The binding threshold of a Morse-like well

A particle on the line has H = −d²/dx² + V with V = gP and P = e^(−3x) − e^(−2x) − e^(−x) (ħ²/2m = 1). Enclose the coupling g* > 0 above which it has a negative level.

Bounds are rounded outwards (lower ones down, upper ones up). Gaps and percentages come from the rounded numbers as printed.

Put y = e^(−x) > 0, so that y′ = −y and P = y³ − y² − y. For real W(x), integrating ‖ψ′ + Wψ‖² by parts gives H = A†A + U, with A = d/dx + W and U = V + W′ − W². As A†A ≥ 0, H ≥ inf U, and a number lies under U if the difference can be written with no negative term. If U ≥ 0 at some g, nothing binds there or at any smaller g.

At g = 1/4, W = −y/2 has
  W′ = y/2 and W² = y²/4
  U = y³/4 − y²/2 + y/4 = (1/4)y(y − 1)² ≥ 0
so g* ≥ 1/4.

Take ψ = (1 + y)φ with φ = y^(1/25) e^(−33y/25). Averaging over the normalized φ², ⟨yⁿ⁺¹⟩/⟨yⁿ⟩ = (25n + 2)/66, so ⟨y⟩ = 1/33, ⟨y²⟩ = 3/242, ⟨y³⟩ = 13/1331, ⟨y⁴⟩ = 91/7986 and ⟨y⁵⟩ = 1547/87846. Then
  kinetic = ⟨1089y⁴/625 + 462y³/625 − 17y²/625 − 14y/625 + 1/625⟩ = 273/13750 + 546/75625 − 51/151250 − 14/20625 + 1/625 = 251/9075
  potential/g = ⟨y⁵ + y⁴ − 2y³ − 3y² − y⟩ = 1547/87846 + 91/7986 − 26/1331 − 9/242 − 1/33 = −1699/29282
so it binds once g > (251/9075)/(1699/29282) = 60742/127425, and g* ≤ 60742/127425 < 0.477.

So 0.250 ≤ g* ≤ 0.477, a gap of 51% of g* itself. Numerically (uncertified) g* ≈ 0.4457. On the same scale the lower bound misses it by 44%, and the upper by 7.0%.